A lower bound worked in full for H₂GeO, (4e, 3o)

The model geometry is planar C2v, with these bond lengths in Å: Ge–O 1.63; each Ge–H 1.54. Angle: H1–Ge–H2 114°. H is the Coulomb Hamiltonian of 4 electrons in the 3 natural orbitals of a ¹A₁ CASSCF/cc-pVDZ solution, with 19 inner orbitals (10 a₁, 1 a₂, 3 b₁, 5 b₂) kept full.

Orbitals (C2v labels; main atomic weights):
1 (a₁): nonbonding; O 2s 43%, O 2p 34%
2 (b₁): π(Ge–O); O 2p 69%, Ge 4p 30%
3 (b₁): π*(Ge–O); Ge 4p 65%, O 2p 30%

With E_pq = Σ_σ a†_pσ a_qσ, and leaving out the constant energy of the nuclei and inner orbitals, H = Σ h_pq E_pq + ½ Σ (pq|rs)(E_pq E_rs − δ_qr E_ps). The integrals below, rounded to whole millihartrees (mEh), define this finite model, whose lower bounds say nothing about the continuum. Those not related to them by permutation symmetry are zero.
h₁₁ = −2344, h₂₂ = −1887, h₃₃ = −1407, h₂₃ = −503
(11|11) = 618, (22|22) = 524, (33|33) = 436, (11|22) = 498, (11|33) = 445, (22|33) = 457
(12|12) = 51, (13|13) = 53, (23|23) = 160
(11|23) = 180, (12|13) = 37, (22|23) = 162, (23|33) = 109

Enclose its lowest singlet energy E by a trial state and a certificate short enough to check.

Energy bounds are rounded outwards (lower ones down, upper ones up), and floors on eigenvalues are rounded down. Gaps come from the printed energies.

The determinant Φ with occupations |220⟩ has E₀ = 2h₁₁ + 2h₂₂ + (11|11) + (22|22) + 4(11|22) − 2(12|12) = −5430. These orthogonal functions have its spin:
E₃₂²Φ/2, with coupling to Φ (23|23) = 160, lies −2h₂₂ + 2h₃₃ − (22|22) + (33|33) − 4(11|22) + 4(11|33) + 2(12|12) − 2(13|13) = 656 above it
E₃₁²Φ/2, with coupling to Φ (13|13) = 53, lies −2h₁₁ + 2h₃₃ − (11|11) + (33|33) − 4(11|22) + 4(22|33) + 2(12|12) − 2(23|23) = 1310 above it
On Φ and these, H − E₀ has the lower triangle [0; 160, 656; 53, 51, 1310]. The coefficients 1, −0.23, −0.03 give E ≤ −5430 − 40.1948/1.0538 ≤ −5468.14. Full CI, which is numerically exact, gives E ≤ −5468.146, so the correlation energy E₀ − E is 38.146 mEh.

On 4 electrons, H is a sum over pairs of K = (h + h′)/3 + v, where h and h′ act on the pair's two electrons and v is their repulsion. A singlet has on average 3 singlet and 3 triplet pairs. Each costs at least K's lowest eigenvalue for its spin (the D condition). The normalized pair 11 has 2×(−2344)/3 + 618 = −944.7, and 12 has (−2344 − 1887)/3 + 498 ± 51. Here are K's blocks, as rounded lower triangles, each with a floor on its eigenvalues that was proved by exact elimination.
Singlet 11, 22, 23, 33: [−944.7; 51.0, −734.0; 52.3, −8.0, −481.0; 53.0, 160.0, −83.0, −502.0] ≥ −964.1
Singlet 12, 13: [−861.3; 49.3, −752.3] ≥ −880.4
Triplet 12, 13: [−963.3; −24.7, −858.3] ≥ −968.9
Triplet 23: −801.0
So E ≥ −3×964.1 − 3×968.9 = −5799.0, a gap of 867% of the correlation energy.

Holes give the Q condition. The full shell has the Fock elements F₁₁ = −2344 + 618 + 2×498 − 51 + 2×445 − 53 = 56, F₂₂ = −1887 + 524 + 2×498 − 51 + 2×457 − 160 = 336, F₃₃ = −1407 + 436 + 2×445 − 53 + 2×457 − 160 = 620 and F₂₃ = 91, and the energy tr(h + F) = −4626. Its 2 holes have −F for h and the same repulsion, and form one singlet pair.
Singlet 11, 22, 23, 33: [506.00; 51.00, −148.00; 52.33, 100.41, −339.00; 53.00, 160.00, 25.46, −804.00] ≥ −842.15
Singlet 12, 13: [157.00; 126.00, −178.00] ≥ −220.11
So E ≥ −4626 − 842.15 = −5468.15, which is exact but for rounding, since any state of one pair is allowed.